Zero-range trimers of two neutrons in a spin singlet and a ⁶⁰Ca core

Two neutrons in a spin singlet and a ⁶⁰Ca core are at rest in the continuum, with orbital angular momentum L = 0. Units are MeV and fm, with ħ²/2m = 20.74 and 0.35. The n–⁶⁰Ca and n–n pairs have zero-range s-wave forces, which act only while the third particle's wave number q is below Λ = 0.5. The scattering length is a₁ = −3, −10, −30, ∞, 50, 15 or 6 for the first, with a₂ = −18.7. Enclose the trimers' energies E = −B.

Bounds and ranges are rounded outwards (lower ends down, upper ends up), with λ and each entry of Schur's maximum rounded up. Percentage excesses come from the printed bounds.

Counting levels. Below the dimer threshold, the number of levels under −B equals the number of eigenvalues above 1 of the Skorniakov–Ter-Martirosian kernel K(q, q′) on 0 < q < Λ (Birman–Schwinger). With k = ħ²/2m, a pair ij and its spectator l have kinetic energy κp² + νq², where κ = kᵢ + kⱼ and ν = kₗ + kᵢkⱼ/κ, and d(q) is the pair's inverse scattering amplitude. Passing a particle k from a pair κ to a pair κ′ contributes w/(π sin φ) times the Legendre function Q₀(z) = artanh(1/z), where sin φ = k/√(κκ′) and w counts the exchanges:
n–⁶⁰Ca has κ = 21.09 and ν ≈ 21.08, so d₁(q) = √(0.9997q² + 0.04742B) − 1/a₁;
n–n has κ = 41.48 and ν = 10.72, so d₂(q) = √(0.2584q² + 0.02411B) − 1/a₂;
w = 1 and sin φ ≈ 0.01660 give K₁₁ ≈ 19.18 Q₀[(21.09q² + 21.09q′² + B)/(0.7qq′)]/√(d₁(q) d₁(q′));
w = √2 and sin φ ≈ 0.7012 give K₁₂ ≈ 0.6420 Q₀[(41.48q² + 21.09q′² + B)/(41.48qq′)]/√(d₁(q) d₂(q′)).
K is symmetric, and its other blocks vanish. These decimals are rounded, and everything is calculated from the unrounded κ, ν and sin φ.

Scale invariance. At B = 1/a = 0 and without the cut-off, each block multiplies q^(is − 1/2) by 2w sinh(φs)/[s sin 2φ cosh(πs/2)], with q measured in units of √κ. At s = 0 these form the matrix [1.0002, 2.1983; 2.1983, 0], whose top eigenvalue is at most λ = 2.755. It falls to 1 at s₀ ∈ [1.13171, 1.13172], so when every a is infinite there is an Efimov tower, with energy ratios tending to exp(2π/s₀) ≈ 257.7. Since Q₀ is positive and falls as B grows, Schur's test rules out levels below −B if d(q) ≥ λq√(ν/κ) for all q < Λ. Take a₁ = −30. The worst q is Λ, so B ≤ max of κ(λΛ√(ν/κ) + 1/a)² − νΛ², that is of 32.9 and 14.7.

Sharper tests. A trace of K² or K⁴ below 1 also excludes levels. For two-sided bounds, K is interpolated at n Gauss points on each of about 7 panels (more at shallower depths). Analyticity bounds the error in the Hilbert–Schmidt norm by a δ ∝ 3⁻ⁿ, and no eigenvalue moves by more. For the lowest level:
test | B ≥ | B ≤ | its excess over the best lower bound | time
Schur's test | – | 32.9 | 30743% | <0.01 s
tr K² < 1 | – | 0.282 | 164% | 0.09 s
tr K⁴ < 1 | – | 0.134 | 26% | 0.1 s
n = 7, δ ≈ 0.079 | 0.0086 | 0.21 | 97% | 0.2 s
n = 10, δ ≈ 0.0029 | 0.103 | 0.110 | 3.1% | 0.1 s
n = 14, δ ≈ 3.6×10⁻⁵ | 0.10663 | 0.10671 | 0.039% | 0.2 s
n = 19, δ ≈ 1.5×10⁻⁷ | 0.1066689 | 0.1066697 | 0.00075% | 0.2 s
At that level K's largest eigenvalues in size are about 1.000, −0.606, 0.234, −0.150 and 0.058; all but the 1 are slack in the traces. The leading eigenvector is 62% n–⁶⁰Ca and 38% n–n. As the depth below threshold shrinks, the three highest eigenvalues rise (uncertified; the trace runs over all, unrounded):
depth | first | second | third | tr K²
10 | 0.1138 | 0.00178 | 4.1×10⁻⁵ | 0.01796
1 | 0.5621 | 0.0586 | 0.00744 | 0.4391
0.1 | 1.009 | 0.2397 | 0.0606 | 1.478
0.01 | 1.193 | 0.4024 | 0.1425 | 2.189
0.001 | 1.234 | 0.4686 | 0.1962 | 2.428
1×10⁻⁵ | 1.241 | 0.4841 | 0.2169 | 2.486
1×10⁻⁷ | 1.241 | 0.4843 | 0.2173 | 2.487

The spectrum, with n = 19 (14 for the last column) and up to five levels. Depths are measured from the threshold.
a₁ | threshold B | depths of the levels | any other is shallower than
−3 | 0 | none found | 5×10⁻⁹
−10 | 0 | [0.001008, 0.001009] | 5×10⁻⁹
−30 | 0 | [0.1066, 0.1067] | 5×10⁻⁹
∞ | 0 | [0.1888, 0.1889] | 5×10⁻⁹
50 | 0.008436 | [0.2394, 0.2395] | 8×10⁻⁷
15 | 0.09373 | [0.3231, 0.3232] | 9×10⁻⁶
6 | 0.5858 | [0.3669, 0.3670] | 6×10⁻⁵
At a₁ = −10 and −30 the trimer is Borromean, as no pair binds.